Raising a 2-RDM bound without knowing the answer: 9 electrons in 8 orbitals of NiNH₂ with its N–H3 and N–H4 bonds stretched to 1.40 Å

NiNH₂, with its N–H3 and N–H4 bonds stretched from 1.02 to 1.40 Å. It lies in the yz plane. We keep 9 electrons in 8 localized ROHF/def2-SVP orbitals of the quartet, and freeze the other 28. Filled in the mean field: 1 = px(N), 2 = σ(N–H3), 3 = σ(N–H4). Half filled: 4 = d(Ni), 5 = dxz(Ni), 6 = s(Ni). Empty: 7 = σ*(N–H3), 8 = σ*(N–H4).

H = Σ h_pq E_pq + ½ Σ (pq|rs)(E_pq E_rs − δ_qr E_ps), where E_pq = a_p†a_q + b_p†b_q, and a and b annihilate up and down electrons. Our bounds are for this finite model, defined by these rounded integrals, with h_pq = h_qp, (pq|rs) = (qp|rs) = (rs|pq) and all others zero. Repulsion integrals under 12 were replaced by their mean field. All energies are in millihartree.
h11 = −3556, h22 = −3425, h33 = −3425, h44 = −3499, h55 = −3554, h66 = −2177, h77 = −2946, h88 = −2946, h15 = −38, h23 = −148, h24 = 55, h26 = 36, h27 = −618, h28 = −35, h34 = 55, h36 = 36, h37 = −35, h38 = −618, h46 = −178, h47 = 6, h48 = 6, h67 = 14, h68 = 14, h78 = 22
(11|11) = 591, (11|22) = 457, (11|33) = 457, (11|44) = 298, (11|55) = 314, (11|66) = 213, (11|77) = 460, (11|88) = 460, (22|22) = 588, (22|33) = 389, (22|44) = 232, (22|55) = 240, (22|66) = 179, (22|77) = 573, (22|88) = 389, (33|33) = 588, (33|44) = 232, (33|55) = 240, (33|66) = 179, (33|77) = 389, (33|88) = 573, (44|44) = 984, (44|55) = 912, (44|66) = 387, (44|77) = 228, (44|88) = 228, (55|55) = 1013, (55|66) = 390, (55|77) = 236, (55|88) = 236, (66|66) = 336, (66|77) = 177, (66|88) = 177, (77|77) = 605, (77|88) = 395, (88|88) = 605
(12|12) = 27, (13|13) = 27, (15|15) = 24, (17|17) = 20, (18|18) = 20, (23|23) = 18, (27|27) = 173, (28|28) = 17, (37|37) = 17, (38|38) = 173, (45|45) = 44, (46|46) = 20, (78|78) = 18
(11|15) = −44, (11|23) = 16, (11|27) = 141, (11|38) = 141, (11|46) = 16, (11|78) = −16, (22|15) = −36, (22|23) = 21, (22|26) = 20, (22|27) = 35, (22|37) = 25, (22|38) = 111, (22|67) = −24, (33|15) = −36, (33|23) = 21, (33|27) = 111, (33|28) = 25, (33|36) = 20, (33|38) = 35, (33|68) = −24, (44|15) = 93, (44|24) = −27, (44|26) = −21, (44|27) = 42, (44|34) = −27, (44|36) = −21, (44|38) = 42, (44|46) = 98, (44|67) = 17, (44|68) = 17, (44|78) = −12, (55|15) = 105, (55|24) = −26, (55|26) = −20, (55|27) = 47, (55|34) = −26, (55|36) = −20, (55|38) = 47, (55|46) = 89, (55|67) = 18, (55|68) = 18, (55|78) = −12, (66|15) = 27, (66|26) = −13, (66|27) = 23, (66|36) = −13, (66|38) = 23, (66|46) = 16, (66|67) = 14, (66|68) = 14, (77|15) = −37, (77|23) = 14, (77|26) = 22, (77|27) = 18, (77|37) = 22, (77|38) = 121, (77|67) = −24, (88|15) = −37, (88|23) = 14, (88|27) = 121, (88|28) = 22, (88|36) = 22, (88|38) = 18, (88|68) = −24
(12|17) = 20, (13|18) = 20, (15|27) = −16, (15|38) = −16, (23|27) = 15, (23|28) = 14, (23|37) = 14, (23|38) = 15, (23|78) = 13, (27|38) = 61, (27|67) = 14, (28|37) = 12, (28|78) = 15, (37|78) = 15, (38|68) = 14

We want a good lower bound on the energy E of the lowest quartet, and will compare with a trial state only at the end. The variational 2-RDM (two-electron reduced density matrix) lower bound, or bootstrap, is a semidefinite program. Its unknowns are the one- and two-body moments (expectation values), and it minimizes ⟨H⟩ under conditions that the true state meets. The moments that it finds, the minimizer, need not be those of any state. They can be taken real, and averaged over spin rotations and the changes of orbitals' signs that leave H unchanged. For an open shell, averaging over rotations makes the program smaller but the bound weaker. We start with the sum rules ⟨N⟩ = 9, ⟨E_pq N⟩ = 9⟨E_pq⟩ and ⟨S²⟩ = 15/4, and with ⟨O†O⟩ ≥ 0 for every O that removes two electrons (the P condition), adds two (Q) or moves one (G). At each step we try further conditions, going on to larger ones, up to a limit, if none gains much. We shortlist them by their results, and from that list keep the cheapest that gains at least half as much as the best.

For orbital 1, say, α1 = a1†a1, β1 = b1†b1, α1′ = 1 − α1, n1 = E11, m1 = 2 − n1, q1 = n1 − 1, S1 is its spin, and s1 projects on single occupation. Numbers are computed in floating point unless they are called proved. Proved bounds are rounded outwards. Unproved energies and gains can be off by 1 in their last digit, as we round them so that they add up. Working uses the printed numbers, an expectation value given without working uses the unrounded moments, and a 0 may be a small number rounded.

Step 1. P, Q and G give −17428.835. We show a few of the moments, rounded, in units of 10⁻⁴.
moment | meaning | minimizer
n7 | electrons in σ*(N–H3) | 829
n8 | electrons in σ*(N–H4) | 829
m2 | holes in σ(N–H3) | 734
m2n7 | holes in σ(N–H3) times electrons in σ*(N–H3) | 1419
m3n8 | holes in σ(N–H4) times electrons in σ*(N–H4) | 1419
m1n7 | holes in px(N) times electrons in σ*(N–H3) | 519
S4·S5 | spin correlation of d(Ni) and dxz(Ni) | 2358
S5·S6 | spin correlation of dxz(Ni) and s(Ni) | 2147
S4·S6 | spin correlation of d(Ni) and s(Ni) | 2081
E72² | a pair from σ(N–H3) to σ*(N–H3) | −3507
E83² | a pair from σ(N–H4) to σ*(N–H4) | −3507
E72E83 | electrons from σ(N–H3) to σ*(N–H3) and from σ(N–H4) to σ*(N–H4) | −1264

Erdahl's T2 condition is ⟨O†O + OO†⟩ ≥ 0 for any sum O of products of a creator followed by two annihilators. The three-body terms cancel. The negative eigenvalues of the whole T2 matrix, over spin orbitals, add up to −25365 in those units, with most weight on products of the orbitals 7†57 (2%), 8†58 (2%), 6†27 (2%) and 6†38 (2%).

To find the numbered tests, we scan thousands of simple inequalities at the minimizer, and pick a few that it breaks, favouring short ones with a large estimated gain.

(1) X = β3′ + β5 + α8 − α3′ − β8 takes integer values, so X(X − 1) ≥ 0.
⟨½X(X − 1)⟩ = ⟨α3′ + β8 − α3′β3′ − α3′β5 + β3′β5 − α3′α8 + β3′α8 + α3′β8 − β3′β8 + β5α8 − β5β8 − α8β8⟩ = 367 + 415 − 333 − 208 + 138 − 361 + 348 + 348 − 361 + 140 − 258 − 375 = −140, which is impossible.

(2) The spin of dxz(Ni) can couple to σ*(N–H4) only while that holds one electron, and S5·S8 is −¾ in a singlet and ¼ in a triplet. So S5·S8 ≤ ¼ s8.
⟨¼ s8 − S5·S8⟩ = ¼(79) − 178 ≈ −158, which is impossible.

T2′ extends T2 by letting each of its two squares add its own single annihilators, on any of the same orbitals, to O. Braces limit O to some orbitals. Three sets in braces give the orbitals for each of O's three factors. Doublet or quartet limits O to that spin. We can ask that a few orbitals have a positive reduced density matrix, with only the electron numbers and spins that the other orbitals can complete. Its higher moments are new unknowns, shared with any other condition on those orbitals.
A condition's cost is its number of Lagrange multipliers: one for an equation or inequality, and r(r + 1)/2 for each spin block with r rows, which makes 6304 for P, Q and G. Its least eigenvalue is that of its matrix at the current minimizer, in the moments' units, with a row for each distinct product of operators. Its gain is the rise in the bound when we add it and solve again. A density matrix has a row for each allowed state. Higher moments are chosen to make the least eigenvalue as large as possible, even where kept conditions share them.
To search for good orbitals for a type of condition, we estimate the gains of many choices, solve with up to three of the most promising, and list the best. Other candidates may just take the orbitals of a numbered test. In all we solve with 12 conditions, and list 8.
condition | cost | least eigenvalue | gain
(1) alone | 1 | – | 0.231
density matrix of {5,8} | 15 | −79 | 0.241
T2′ on {5,8} | 81 | −205 | 0.220
density matrix of {3,5,8} | 104 | −20 | 0.358
density matrices of {3,5,8}, {4,7,8} and {5,7,8} | 312 | −20 | 1.186
T2 on {4,5,8}†{7,8}{2,3,4} | 837 | −192 | 1.578
density matrix of {2,3,7,8} | 878 | −2.2 | 2.477
doublet T2 on {4,5,6,8}†{7,8}{2,3,4} | 1176 | −198 | 2.177
We keep T2 on {4,5,8}†{7,8}{2,3,4}, and the bound rises to −17427.257.

Step 2. From here on we mostly pick moments that have changed a lot, or that a test below depends on.
moment | meaning | last minimizer | minimizer
m1n7 | holes in px(N) times electrons in σ*(N–H3) | 519 | 591
S1·S7 | spin correlation of px(N) and σ*(N–H3) | 51 | 99
S5·S7 | spin correlation of dxz(Ni) and σ*(N–H3) | 178 | 27
S5·S8 | spin correlation of dxz(Ni) and σ*(N–H4) | 178 | 27
E51E72 | electrons from px(N) to dxz(Ni) and from σ(N–H3) to σ*(N–H3) | 403 | 432

T1 is like T2, but for products of three annihilators. The negative eigenvalues of T1 add up to −5135, led by 127 (6%), 138 (6%), 368 (5%) and 267 (5%). Those of T2 add up to −21453, led by 6†27 (2%), 6†38 (2%), 1†15 (2%) and 8†68 (1%).

(3) X = α1′ + β2′ − β7 takes integer values, so X(X − 1) ≥ 0.
⟨½X(X − 1)⟩ = ⟨β7 + α1′β2′ − α1′β7 − β2′β7⟩ = 417 + 66 − 181 − 348 = −46, which is impossible.

(4) This tests the spins and occupations of px(N), σ(N–H3) and σ*(N–H3) with the T1 operators u = b1a2a7 and v = a1a2b7, writing (u,v) for ⟨u†v + vu†⟩.
(u,u) = ⟨β1α2α7 + β1′α2′α7′⟩ = ⟨α7 + β1′α2′ − β1′α7 − α2′α7⟩ = 417 + 66 − 181 − 348 = −46, which is already impossible
(v,v) = ⟨α1α2β7 + α1′α2′β7′⟩ = ⟨β7 + α1′α2′ − α1′β7 − α2′β7⟩ = 417 + 99 − 181 − 335 = 0
(u,v) = ⟨−a1†b7†b1a7⟩ = 66
For O = 2u − v, (O,O) = 4(−46) + 0 − 4(66) = −448, which is impossible.

We solve with 13 conditions, and list 10.
condition | cost | least eigenvalue | gain
(3) alone | 1 | – | 0.348
(4) alone | 1 | – | 0.288
(4) with any coefficients | 3 | −93 | 0.359
density matrix of {1,4,5} | 104 | −12 | 2.208
density matrix of {1,2,7} | 104 | −9.2 | 0.682
density matrices of {1,2,7}, {1,4,5} and {2,3,6} | 312 | −12 | 2.564
T2 on {1,5}†{3,4,6}{4,6,7} | 484 | −177 | 0.702
T2′ on {1,4,5} | 606 | −110 | 1.253
density matrix of {2,3,7,8} | 878 | −2.1 | 2.348
T1 on {1,5,6}{2,3,6}{4,7,8} | 1626 | −189 | 2.208
We keep the density matrix of {1,4,5}, and the bound rises to −17425.049.

Step 3.
moment | meaning | last minimizer | minimizer
m1 | holes in px(N) | 652 | 252
m3 | holes in σ(N–H4) | 707 | 673
q6n8 | excess electrons in s(Ni) times electrons in σ*(N–H4) | 106 | 13
S1·S5 | spin correlation of px(N) and dxz(Ni) | −418 | −109
E82E73 | electrons from σ(N–H3) to σ*(N–H4) and from σ(N–H4) to σ*(N–H3) | −310 | −339

The negative eigenvalues of T1 add up to −3848, led by 267 (7%), 368 (7%), 247 (5%) and 348 (5%). Those of T2 add up to −16132, led by 6†27 (2%), 6†38 (2%), 2†26 (2%) and 3†36 (2%).

(5) This tests the amplitude for moving an electron from σ(N–H4) to s(Ni) with the T1 operators u = a3b6a8, v = a6b6a8, w = b3a6a8 and x = a6b6a7.
(u,u) = ⟨α3β6α8 + α3′β6′α8′⟩ = ⟨α3′ − α3′β6 − α3′α8 + β6α8⟩ = −25, which is already impossible
(v,v) = ⟨α6β6α8 + α6′β6′α8′⟩ = ⟨1 − α6 − β6 − α8 + α6β6 + α6α8 + β6α8⟩ = 20
(w,w) = ⟨β3α6α8 + β3′α6′α8′⟩ = ⟨β3′ − β3′α6 − β3′α8 + α6α8⟩ = 35
(x,x) = ⟨α6β6α7 + α6′β6′α7′⟩ = ⟨1 − α6 − β6 − α7 + α6β6 + α6α7 + β6α7⟩ = 25
(u,v) = ⟨−a6†a3 + a6†a3β6 + a6†a3α8⟩ = −38
(u,w) = ⟨−a3†b6†b3a6⟩ = 50
(u,x) = ⟨a6†a7†a8a3⟩ = 9
(v,w) = ⟨b6†b3 − b6†b3α6 − b6†b3α8⟩ = 49
(v,x) = ⟨−a8†a7 + a8†a7α6 + a8†a7β6⟩ = −79
(w,x) = ⟨−a7†b6†b3a8⟩ = −6
For O = 2u + 2v − w + x, (O,O) = 4(−25) + 4(20) + 35 + 25 + 8(−38) − 4(50) + 4(9) − 4(49) + 4(−79) − 2(−6) = −928, which is impossible.

(6) W = S2·S3 − 3 S3·S6 vanishes unless σ(N–H4) has an unpaired electron. If only orbital 2 has one too, W ≥ −¾, and if only 6 has, W ≥ −¾. If both have, W is −½ in the quartet and ½ ± ½√13 in the doublets. So, rounding down, W ≥ −(11/8) s3.
⟨(11/8) s3 + S2·S3 − 3 S3·S6⟩ = (11/8)(61) + (−26) − 3(75) ≈ −167, which is impossible.

We solve with 9 conditions, and list 7.
condition | cost | least eigenvalue | gain
(5) alone | 1 | – | 0.152
(6) alone | 1 | – | 0.022
density matrices of {1,2,7}, {1,4,5} and {2,3,6} | 312 | −12 | 0.356
density matrix of {3,6,7,8} | 878 | −3.3 | 1.093
T1 on {2,3,4}{2,3,4,6}{4,6,7,8} | 1312 | −148 | 1.451
density matrices of {2,3,7,8} and {3,6,7,8} | 1756 | −3.4 | 2.813
T2 on {4,6,7,8}†{7,8}{2,3,6,8} | 2236 | −152 | 1.649
The last addition has cut the gain of the density matrices of {1,2,7}, {1,4,5} and {2,3,6} from 2.564 to 0.356. We keep T1 on {2,3,4}{2,3,4,6}{4,6,7,8}, and the bound rises to −17423.598.

Step 4.
moment | meaning | last minimizer | minimizer
s5 | dxz(Ni) singly occupied | 9923 | 9958
S2·S6 | spin correlation of σ(N–H3) and s(Ni) | 79 | 1
S3·S6 | spin correlation of σ(N–H4) and s(Ni) | 75 | 1
E81² | a pair from px(N) to σ*(N–H4) | −765 | −847
E32q5 | an electron from σ(N–H3) to σ(N–H4), times excess electrons in dxz(Ni) | 37 | −7

The negative eigenvalues of T2 add up to −9663, led by 3†27 (2%), 7†27 (2%), 8†27 (2%) and 2†38 (2%).

(7) This tests the amplitude for moving an electron from σ(N–H3) to d(Ni) with the T1 operators u = a4a5b5, v = a2a5b5, w = a3a5b5 and x = a5b5a6.
(u,u) = ⟨α4α5β5 + α4′α5′β5′⟩ = ⟨1 − α4 − α5 − β5 + α4α5 + α4β5 + α5β5⟩ = 18
(v,v) = ⟨α2α5β5 + α2′α5′β5′⟩ = ⟨α2′ − α2′α5 − α2′β5 + α5β5⟩ = 22
(w,w) = ⟨α3α5β5 + α3′α5′β5′⟩ = ⟨α3′ − α3′α5 − α3′β5 + α5β5⟩ = 22
(x,x) = ⟨α5β5α6 + α5′β5′α6′⟩ = ⟨1 − α5 − β5 − α6 + α5β5 + α5α6 + β5α6⟩ = 23
(u,v) = ⟨−a4†a2 + a4†a2α5 + a4†a2β5⟩ = 34
(u,w) = ⟨−a4†a3 + a4†a3α5 + a4†a3β5⟩ = 34
(u,x) = ⟨−a6†a4 + a6†a4α5 + a6†a4β5⟩ = −9
(v,w) = ⟨−a3†a2 + a3†a2α5 + a3†a2β5⟩ = −3
(v,x) = ⟨−a6†a2 + a6†a2α5 + a6†a2β5⟩ = 13
(w,x) = ⟨−a6†a3 + a6†a3α5 + a6†a3β5⟩ = 13
For O = 2u − v − w + x, (O,O) = 4(18) + 22 + 22 + 23 − 4(34) − 4(34) + 4(−9) + 2(−3) − 2(13) − 2(13) = −227, which is impossible.

We solve with 9 conditions, and list 6.
condition | cost | least eigenvalue | gain
(7) alone | 1 | – | 0.172
(7) with any coefficients | 10 | −36 | 0.181
T2′ on {6,7,8} | 606 | −64 | 0.152
T2 on {2,3,8}†{2,3}{2,3,7,8} | 786 | −43 | 0.847
density matrices of {2,3,7,8} and {3,6,7,8} | 1756 | −1.9 | 2.242
doublet T2 on {3,7,8}†{2,3,6,7,8}{2,3,6,7,8} | 2850 | −83 | 1.222
We keep the density matrices of {2,3,7,8} and {3,6,7,8}, and the bound rises to −17421.356.

Step 5.
moment | meaning | last minimizer | minimizer
m1 | holes in px(N) | 223 | 121
s5 | dxz(Ni) singly occupied | 9958 | 9971
m2q5 | holes in σ(N–H3) times excess electrons in dxz(Ni) | 4 | 17
S1·S5 | spin correlation of px(N) and dxz(Ni) | −87 | −46
E31² | a pair from px(N) to σ(N–H4) | 155 | 104

The negative eigenvalues of T1 add up to −979, led by 178 (6%), 358 (5%), 257 (5%) and 267 (4%). Those of T2 add up to −4563, led by 2†18 (2%), 1†27 (2%), 1†38 (2%) and 5†38 (2%).

(8) This tests the amplitude for moving an electron from σ(N–H3) to d(Ni) with the T1 operators u = a4a5b5, v = a2a5b5 and w = a3a5b5.
(u,u) = ⟨α4α5β5 + α4′α5′β5′⟩ = ⟨1 − α4 − α5 − β5 + α4α5 + α4β5 + α5β5⟩ = 12
(v,v) = ⟨α2α5β5 + α2′α5′β5′⟩ = ⟨α2′ − α2′α5 − α2′β5 + α5β5⟩ = 11
(w,w) = ⟨α3α5β5 + α3′α5′β5′⟩ = ⟨α3′ − α3′α5 − α3′β5 + α5β5⟩ = 12
(u,v) = ⟨−a4†a2 + a4†a2α5 + a4†a2β5⟩ = 27
(u,w) = ⟨−a4†a3 + a4†a3α5 + a4†a3β5⟩ = 26
(v,w) = ⟨−a3†a2 + a3†a2α5 + a3†a2β5⟩ = 11
For O = 2u − v − w, (O,O) = 4(12) + 11 + 12 − 4(27) − 4(26) + 2(11) = −119, which is impossible.

We solve with 15 conditions, and list 11.
condition | cost | least eigenvalue | gain
(8) alone | 1 | – | 0.059
(8) with any coefficients | 6 | −21 | 0.065
density matrices of {1,2,7}, {1,3,8}, {1,5,6} and {2,6,7} | 416 | −2.5 | 0.493
density matrix of {2,6,7,8} | 878 | −0.74 | 0.434
doublet T2 on {3,7,8}†{2,3,6,7,8}{2,3,6,7,8} | 2850 | −6.7 | 0.031
T2′ on {1,2,6,7} | 2928 | −33 | 0.248
doublet T2 on {1,2,4,5,6,7}†{2,5,6}{5,6,7} | 3570 | −35 | 0.170
T1 on {1,2,3,5,6,7,8} | 6958 | −35 | 0.725
quartet T2 on {1,3,5,6,7,8}†{2,5,7,8}{1,3,4,5,6,7,8} | 8778 | −16 | 0.107
all of T1 | 15792 | −45 | 0.999
quartet T2 | 25200 | −23 | 0.285
We keep T1 on {1,2,3,5,6,7,8}, and the bound rises to −17420.631.

Step 6.
moment | meaning | last minimizer | minimizer
m1 | holes in px(N) | 121 | 64
s5 | dxz(Ni) singly occupied | 9971 | 9979
S1·S5 | spin correlation of px(N) and dxz(Ni) | −46 | −18
E21² | a pair from px(N) to σ(N–H3) | 115 | 78
E32q5 | an electron from σ(N–H3) to σ(N–H4), times excess electrons in dxz(Ni) | 23 | 5

The negative eigenvalues of T1 add up to −430, led by 455 (6%), 348 (6%), 247 (6%) and 278 (5%). Those of T2 add up to −1969, led by 4†38 (2%), 5†45 (2%), 8†38 (2%) and 4†27 (2%).

(9) This tests the amplitude for moving an electron from σ(N–H3) to d(Ni) with the T1 operators u = a4a5b5, v = a2a5b5, w = a3a5b5 and x = a5b5a7.
(u,u) = ⟨α4α5β5 + α4′α5′β5′⟩ = ⟨1 − α4 − α5 − β5 + α4α5 + α4β5 + α5β5⟩ = 7
(v,v) = ⟨α2α5β5 + α2′α5′β5′⟩ = ⟨α2′ − α2′α5 − α2′β5 + α5β5⟩ = 16
(w,w) = ⟨α3α5β5 + α3′α5′β5′⟩ = ⟨α3′ − α3′α5 − α3′β5 + α5β5⟩ = 16
(x,x) = ⟨α5β5α7 + α5′β5′α7′⟩ = ⟨1 − α5 − β5 − α7 + α5β5 + α5α7 + β5α7⟩ = 7
(u,v) = ⟨−a4†a2 + a4†a2α5 + a4†a2β5⟩ = 20
(u,w) = ⟨−a4†a3 + a4†a3α5 + a4†a3β5⟩ = 18
(u,x) = ⟨−a7†a4 + a7†a4α5 + a7†a4β5⟩ = −5
(v,w) = ⟨−a3†a2 + a3†a2α5 + a3†a2β5⟩ = 3
(v,x) = ⟨−a7†a2 + a7†a2α5 + a7†a2β5⟩ = 3
(w,x) = ⟨−a7†a3 + a7†a3α5 + a7†a3β5⟩ = 0
For O = 4u − 2v − 2w + x, (O,O) = 16(7) + 4(16) + 4(16) + 7 − 16(20) − 16(18) + 8(−5) + 8(3) − 4(3) − 4(0) = −389, which is impossible.

The Brillouin conditions are ⟨[H, E_pq]⟩ = 0, which holds in any eigenstate.
condition | cost | least eigenvalue | gain
(9) alone | 1 | – | 0.044
Brillouin conditions | 28 | – | 0.038
all of T1 | 15792 | −35 | 0.274
doublet T2 on {2,3,4,6}†{1,3,4,5,8}{1,2,3,4,5,6,7,8} | 24310 | −22 | 0.131
T2′ on {1,2,3,4,5,6} | 30201 | −27 | 0.218
We keep all of T1, and the bound rises to −17420.357.

We stop here, as the conditions' gains have become small next to their total so far.

How much is still missing? The bound has risen by 8.478, while the sum of T2's negative eigenvalues, in units of 10⁻⁴, has gone from −25365 to −522. But that sum can't see what T2 itself misses, so a small one doesn't mean a small gap. To know, we need an upper bound.
A configuration lists the number of electrons in each orbital. The upper bound comes from a trial state, here the lowest quartet eigenvector, at −17419.009. Its main configurations, with their weights rounded down, are 22211100 93.9%, 20211120 2.6%, 22011102 2.6%, 21111111 0.43%, 20011122 0.09%, 21211020 0.03%. So the gap was 9.826 and is now 1.348, with 86% of it closed.

These six additions cost 26759. Leaving out each addition in turn would lose 0.000, 0.396, 0.000, 0.483, 0.000 and 0.274. So T1 on {1,2,3,5,6,7,8}, for one, could now be dropped. For comparison, P, Q and G would leave 2.474 with all of T1 at a cost of 15792, or 0.306 with all of T2′ at a cost of 164856.

For the member of the multiplet with Sz = S, which S₊ annihilates, instead of the average over rotations, P, Q and G alone would cost 18200 and leave an energy gap of 3.159.

For the conditions that we kept, the Lagrange multipliers write H as a constant plus terms with nonnegative expectation values (a sum-of-squares certificate, too long to print). Rounding them and the trial state, checking in exact arithmetic and rounding the result outwards proves −17420.357 ≤ E ≤ −17419.009.
Evaluating the certificate in the trial state shows where the remaining gap is, rounded so as to add up: 0.018 in P, 0.068 in Q, 0.812 in G, 0.034 in the density matrix of {1,4,5}, 0.082 in the density matrices of {2,3,7,8} and {3,6,7,8} and 0.334 in all of T1. The other conditions have under 0.001 each.